Bounding an observable with 2-RDM conditions: 4 electrons in 5 orbitals of the molecule B1C=CC1 with its C3–H7 bond stretched to 1.80 Å

The molecule C₃H₅B (SMILES B1C=CC1, with its heavy atoms numbered from the left), with its C3–H7 bond stretched from 1.08 to 1.80 Å. Bond lengths in Å: B–C2 1.51; C2–C3 1.36. We keep 4 electrons in 5 atom-centred combinations of RHF/6-31G orbitals, and freeze the other 24. They are 1 = sp(C3→H7), 2 = s(H7), 3 = p(B), 4 = p(C2), 5 = p(C3).

H = Σ h_pq E_pq + ½ Σ (pq|rs)(E_pq E_rs − δ_qr E_ps), where E_pq = a_p†a_q + b_p†b_q, and a and b annihilate up and down electrons. Our bounds are for this finite model, defined by these rounded integrals, with h_pq = h_qp, (pq|rs) = (qp|rs) = (rs|pq) and all others zero. Repulsion integrals under 2 were replaced by their mean field. All energies are in millihartree.
h11 = −1577, h22 = −1230, h33 = −802, h44 = −1178, h55 = −1481, h12 = −146, h13 = 14, h14 = −20, h15 = −41, h23 = 8, h24 = 2, h25 = −3, h34 = −134, h35 = −67, h45 = −158
(11|11) = 691, (11|22) = 349, (11|33) = 234, (11|44) = 305, (11|55) = 568, (22|22) = 652, (22|33) = 154, (22|44) = 188, (22|55) = 278, (33|33) = 516, (33|44) = 298, (33|55) = 270, (44|44) = 609, (44|55) = 339, (55|55) = 627
(12|12) = 9, (14|14) = 2, (15|15) = 53, (25|25) = 2, (34|34) = 5, (35|35) = 3, (45|45) = 8
(11|12) = −13, (11|13) = 10, (11|15) = 8, (11|23) = −2, (11|24) = 2, (11|25) = −2, (11|34) = 2, (11|35) = −4, (11|45) = −9, (22|12) = −3, (22|13) = 4, (22|15) = 6, (22|23) = 4, (22|24) = 2, (22|25) = −2, (33|12) = −8, (33|13) = −7, (33|14) = −3, (33|15) = 2, (33|23) = −5, (33|24) = −3, (33|25) = 4, (33|34) = 2, (33|35) = −3, (33|45) = 5, (44|12) = −10, (44|13) = 2, (44|14) = −5, (44|15) = −2, (44|23) = −4, (44|35) = 4, (44|45) = −5, (55|12) = −18, (55|13) = 7, (55|14) = −4, (55|15) = 14, (55|23) = −3, (55|24) = 2, (55|34) = 5, (55|45) = −2
(13|15) = −2, (14|15) = −4, (15|45) = 5, (34|35) = 2, (34|45) = 2

We want two-sided bounds on A = E21, the bond order between sp(C3→H7) and s(H7), in the lowest singlet. Which conditions matter for it? The variational 2-RDM (two-electron reduced density matrix) lower bound, or bootstrap, is a semidefinite program. Its unknowns are the one- and two-body moments (expectation values), and it minimizes ⟨H⟩ under conditions that the true state meets. The moments that it finds, the minimizer, need not be those of any state. They can be taken real, and averaged over spin rotations. We start with the sum rules ⟨N⟩ = 4, ⟨E_pq N⟩ = 4⟨E_pq⟩ and ⟨S²⟩ = 0, and with ⟨O†O⟩ ≥ 0 for every O that removes two electrons (the P condition), adds two (Q) or moves one (G). To bound A, we minimize ⟨A⟩ or ⟨−A⟩ instead, with the ceiling ⟨H⟩ ≤ −4027.79, which is just above the energy of the trial state. At each step we try further conditions, going on to larger ones, up to a limit, if none gains much. We shortlist them by their results, and from that list keep the cheapest that narrows the range at least half as much as the best. Tables also give the gain in the energy bound.

For orbital 1, say, α1 = a1†a1, β1 = b1†b1, α1′ = 1 − α1, n1 = E11, m1 = 2 − n1, q1 = n1 − 1, S1 is its spin, and s1 projects on single occupation. A configuration lists the number of electrons in each orbital. We compare with a trial state, here the lowest singlet eigenvector, at −4027.792. Its main configurations, with their weights rounded down, are 11011 34.6%, 11020 10.7%, 11110 8.1%, 11101 8.1%, 02011 7.6%, 20011 7.0%. Numbers are computed in floating point unless they are called proved. Proved bounds are rounded outwards. Unproved energies and gains can be off by 1 in their last digit, as we round them so that they add up. Working uses the printed numbers, an expectation value given without working uses the unrounded moments, and a 0 may be a small number rounded.

The trial state has ⟨A⟩ = 0.9080. Adding λA to H, made Hermitian, would change its energy by λ⟨A⟩ − ½χλ² to second order, with χ = 0.414 per hartree. So actual states with a small extra energy g can shift ⟨A⟩ by about √(2χg). P, Q and G bound the energy by −4030.098, which is g = 2.308 below the ceiling, and that suggests a range of ±0.0437. Diagonalizing H + λA for all λ shows that actual singlet states within that g shift it by −0.0489 and +0.0385 at most.

Step 1. The range is 0.8560 to 0.9438, a width of 0.0878. We always look at the end that is further from the trial state's value. Here that is the lower end, the minimizer of ⟨A⟩. We show a few of the moments, rounded, in units of 10⁻⁴. We mostly pick ones that differ a lot from the trial state's, or that A or a test below depends on.
moment | meaning | trial state | minimizer
s1 | sp(C3→H7) singly occupied | 6949 | 7436
s2 | s(H7) singly occupied | 6976 | 7479
S1·S2 | spin correlation of sp(C3→H7) and s(H7) | −5167 | −5546
E21 | an electron from sp(C3→H7) to s(H7) | 9080 | 8560
E32 | an electron from s(H7) to p(B) | −846 | −875
E21² | a pair from sp(C3→H7) to s(H7) | 2932 | 2430
E31m1 | an electron from sp(C3→H7) to p(B), times holes in sp(C3→H7) | −458 | −551
Against the trial state, the minimizer changes the terms of H that move no electrons by −18.86. Among the others, it saves most on moving a pair from sp(C3→H7) to s(H7) (−0.45), then an electron from sp(C3→H7) to p(B) (−0.28), then a pair from sp(C3→H7) to p(C3) (−0.25).

In the first two steps we search separately for broken equations ⟨[H, E_pq]⟩ = 0, and may reserve a numbered test for one of them, even if other kinds of test promise more. To find the other numbered tests, we scan thousands of simple inequalities at the minimizer, and pick a few that it breaks, favouring short ones with a large estimated gain.

(1) An eigenstate's energy doesn't change to first order when sp(C3→H7) is rotated into p(B), so ⟨[H, E31]⟩ = 0. We write out the commutator's largest terms, with the moments as plain numbers, and add the others last.
⟨[H, E31]⟩ = ⟨37 + 457 E31m1 + 190 E32 + 29 E34 − 182 E31 − 35.5 n3 − 10 s1 + …⟩ = 37 + 457(−0.0551) + 190(−0.0875) + 29(0.4769) − 182(−0.0637) − 35.5(0.2613) − 10(0.7436) + (−7.65) ≈ −3.74, which is impossible.

Erdahl's T2 condition is ⟨O†O + OO†⟩ ≥ 0 for any sum O of products of a creator followed by two annihilators. The three-body terms cancel.
(2) This tests the amplitude for moving an electron from sp(C3→H7) to p(B) with the T2 operators u = E51a2, v = E52a1 and w = E53a2, writing (u,v) for ⟨u†v + vu†⟩.
(u,u) = ⟨½ + ½ q1q2 − ½ q1q5 − ½ q2q5 − 2 S1·S5⟩ = 3023
(v,v) = ⟨½ + ½ q1q2 − ½ q1q5 − ½ q2q5 − 2 S2·S5⟩ = 4543
(w,w) = ⟨½ − ½ q2 + ½ q5 + ½ q2n3 − ½ q2q5 − ½ n3q5 − 2 S3·S5⟩ = 6307
(u,v) = ⟨−¼ − ¼ q1q2 + ¼ q1q5 + ¼ q2q5 − S1·S2 + S1·S5 + S2·S5⟩ = 3648
(u,w) = ⟨½ E31 + ½ E31q2 + E51E35⟩ = 373
(v,w) = ⟨½ E21E32 − ½ E51E35⟩ = −718
For O = 6u − 5v − w, (O,O) = 36(3023) + 25(4543) + 6307 − 60(3648) − 12(373) + 10(−718) = −1826, which is impossible. The trial state gives 3913.

(3) This tests the amplitude for moving an electron from sp(C3→H7) to p(B) with the T2 operators u = b2†a1a2, v = b2†a2a3 and w = b5†a1a5.
(u,u) = ⟨α1α2β2′ + α1′α2′β2⟩ = ⟨½ s2 + ⅔ S1·S2⟩ = ½(7479) + ⅔(−5546) ≈ 42
(v,v) = ⟨α2β2′α3 + α2′β2α3′⟩ = ⟨½ s2 + ⅔ S2·S3⟩ = ½(7479) + ⅔(3) = 3741.5
(w,w) = ⟨α1α5β5′ + α1′α5′β5⟩ = ⟨½ s5 + ⅔ S1·S5⟩ = ½(6197) + ⅔(373) ≈ 3347
(u,v) = ⟨−a3†a1α2 + a3†a1β2⟩ = ⟨⅙ E31 + ⅙ E31q2 + ⅓ E21E32⟩ = ⅙(−637) + ⅙(256) + ⅓(−872) ≈ −354
(u,w) = ⟨−a2†b5†b2a5⟩ = ⟨⅔ S2·S5⟩ = ⅔(−387) = −258
(v,w) = 0
For O = 12u + v + w, (O,O) = 144(42) + 3741.5 + 3347 + 24(−354) + 24(−258) + 2(0) = −1551.5, which is impossible. The trial state gives 1346.

T1 is like T2, but for products of three annihilators. Braces limit O to some orbitals. Three sets in braces give the orbitals for each of O's three factors. Doublet or quartet limits O to that spin. A triangle inequality says that the probabilities of an occupation pattern on three spin orbitals and of its opposite have a nonnegative sum. The Brillouin conditions are ⟨[H, E_pq]⟩ = 0, which holds in any eigenstate.
A condition's cost is its number of Lagrange multipliers: one for an equation or inequality, and r(r + 1)/2 for each spin block with r rows, which makes 1000 for P, Q and G.
To search for good orbitals for a type of condition, we estimate the gains of many choices for the end that we look at, solve with up to three of the most promising, and list the best for that end. Other candidates may just take the orbitals of a numbered test. In all we solve with 14 conditions, and list 9.
condition | cost | energy gain | least ⟨A⟩ | greatest ⟨A⟩ | width
(2) alone | 1 | 0.055 | 0.8567 | 0.9436 | 0.0869
(1) alone | 1 | 0.000 | 0.8563 | 0.9433 | 0.0870
(3) with any coefficients | 6 | 0.147 | 0.8578 | 0.9429 | 0.0851
Brillouin conditions | 10 | 0.000 | 0.8564 | 0.9432 | 0.0868
T2 on {5}†{2}{1,3} | 13 | 0.179 | 0.8580 | 0.9425 | 0.0845
T1 on {1,2,5} | 37 | 0.185 | 0.8585 | 0.9426 | 0.0841
T2 on {4,5}†{1,2}{1,2} | 39 | 0.003 | 0.8562 | 0.9438 | 0.0876
doublet T2 on {3,4,5}†{2}{1,2,3} | 120 | 0.602 | 0.8641 | 0.9395 | 0.0754
all triangle inequalities | 240 | 0.000 | 0.8560 | 0.9438 | 0.0878
The Brillouin conditions close 0% of the energy gap, and 1% of the range. We keep doublet T2 on {3,4,5}†{2}{1,2,3}.

Step 2. We look at the lower end, the minimizer of ⟨A⟩.
moment | meaning | trial state | minimizer
s1 | sp(C3→H7) singly occupied | 6949 | 7354
s2 | s(H7) singly occupied | 6976 | 7393
S1·S2 | spin correlation of sp(C3→H7) and s(H7) | −5167 | −5464
E21 | an electron from sp(C3→H7) to s(H7) | 9080 | 8641
E51² | a pair from sp(C3→H7) to p(C3) | −67 | −194

(4) This tests the amplitude for moving an electron from sp(C3→H7) to p(B) with the T2 operators u = b5†a1a2, v = b5†a2a3 and w = b1†a2a5.
(u,u) = ⟨α1α2β5′ + α1′α2′β5⟩ = ⟨¼ + ¼ q1q2 − ¼ q1q5 − ¼ q2q5 + ⅓ S1·S2 + ⅓ S1·S5 + ⅓ S2·S5⟩ = 33
(v,v) = ⟨α2α3β5′ + α2′α3′β5⟩ = ⟨¼ − ¼ q2 + ¼ q5 + ¼ q2n3 − ¼ q2q5 − ¼ n3q5 + ⅓ S2·S3 + ⅓ S2·S5 + ⅓ S3·S5⟩ = 1873
(w,w) = ⟨β1′α2α5 + β1α2′α5′⟩ = ⟨¼ − ¼ q1q2 − ¼ q1q5 + ¼ q2q5 + ⅓ S1·S2 + ⅓ S1·S5 + ⅓ S2·S5⟩ = 1523
(u,v) = ⟨−a3†a1α2 + a3†a1β5⟩ = ⟨⅙ E31 − ⅙ E31q2 + ⅓ E31q5 + ⅙ E21E32 + ⅙ E51E35⟩ = −238
(u,w) = ⟨a5†b5†b1a1⟩ = ⟨½ E51²⟩ = −97
(v,w) = ⟨−a3†b1†b5a5⟩ = ⟨−½ E15E35⟩ = −76
For O = 15u + 2v + w, (O,O) = 225(33) + 4(1873) + 1523 + 60(−238) + 30(−97) + 4(−76) = −1054, which is impossible. The trial state gives 1789.

We can ask that a few orbitals have a positive reduced density matrix, with only the electron numbers and spins that the other orbitals can complete. Its higher moments are new unknowns, shared with any other condition on those orbitals.
We solve with 10 conditions, and list 6.
condition | cost | energy gain | least ⟨A⟩ | greatest ⟨A⟩ | width
(4) with any coefficients | 6 | 0.023 | 0.8644 | 0.9393 | 0.0749
Brillouin conditions | 10 | 0.020 | 0.8649 | 0.9390 | 0.0741
quartet T2 on {1,2,5} | 45 | 0.017 | 0.8643 | 0.9394 | 0.0751
density matrix of {1,2,5} | 91 | 0.508 | 0.8720 | 0.9353 | 0.0633
doublet T2 on {1,3,4,5}†{1,2}{1,2} | 136 | 0.035 | 0.8650 | 0.9394 | 0.0744
all triangle inequalities | 240 | 0.000 | 0.8641 | 0.9395 | 0.0754
We keep the density matrix of {1,2,5}.

Step 3. We look at the lower end, the minimizer of ⟨A⟩.
moment | meaning | trial state | minimizer
s1 | sp(C3→H7) singly occupied | 6949 | 7285
s2 | s(H7) singly occupied | 6976 | 7314
E21 | an electron from sp(C3→H7) to s(H7) | 9080 | 8720
E31 | an electron from sp(C3→H7) to p(B) | −584 | −640
E21² | a pair from sp(C3→H7) to s(H7) | 2932 | 2570

We solve with 6 conditions, and list 4.
condition | cost | energy gain | least ⟨A⟩ | greatest ⟨A⟩ | width
Brillouin conditions | 10 | 0.022 | 0.8730 | 0.9350 | 0.0620
density matrix of {1,4,5} | 91 | 0.542 | 0.8825 | 0.9291 | 0.0466
all triangle inequalities | 240 | 0.000 | 0.8720 | 0.9353 | 0.0633
T2 on {4,5}†{1,2}{2,4,5} | 308 | 0.167 | 0.8749 | 0.9335 | 0.0586
We keep the density matrix of {1,4,5}.

Step 4. We look at the lower end, the minimizer of ⟨A⟩.
moment | meaning | trial state | minimizer
s1 | sp(C3→H7) singly occupied | 6949 | 7194
s2 | s(H7) singly occupied | 6976 | 7232
E21 | an electron from sp(C3→H7) to s(H7) | 9080 | 8825
E51 | an electron from sp(C3→H7) to p(C3) | 581 | 615
E21² | a pair from sp(C3→H7) to s(H7) | 2932 | 2668

T2′ extends T2 by letting each of its two squares add its own single annihilators, on any of the same orbitals, to O. The stability condition is ⟨[O†, [H, O]]⟩ ≥ 0 for every combination O of the E_pq, which keeps N and S and so can't lower the energy.
We solve with 11 conditions, and list 7.
condition | cost | energy gain | least ⟨A⟩ | greatest ⟨A⟩ | width
Brillouin conditions | 10 | 0.033 | 0.8836 | 0.9285 | 0.0449
T1 on {1,2,3,5} | 220 | 0.155 | 0.8858 | 0.9266 | 0.0408
T2 on {4,5}†{2,4}{1,4,5} | 308 | 0.032 | 0.8832 | 0.9286 | 0.0454
stability condition | 325 | 0.000 | 0.8825 | 0.9291 | 0.0466
T2′ on {1,2,3,4}†{2}{1,3} | 336 | 0.024 | 0.8829 | 0.9286 | 0.0457
T2 on {1,3,4,5}†{1,2}{1,2,3} | 606 | 0.088 | 0.8842 | 0.9276 | 0.0434
all of T1 | 875 | 0.441 | 0.8938 | 0.9205 | 0.0267
We keep all of T1.

For comparison, we add whole conditions to P, Q and G in place of ours.
condition | cost | energy gap | width | width with the Brillouin conditions too
all of T1 | 875 | 0.401 | 0.0366 | 0.0362
all of T2′ | 10455 | 0.030 | 0.0103 | 0.0102

For the conditions that we kept, the Lagrange multipliers write A and −A as constants plus terms with nonnegative expectation values (sum-of-squares certificates, too long to print). Rounding them and the trial state, checking in exact arithmetic and rounding the result outwards proves 0.8937 ≤ ⟨A⟩ ≤ 0.9206.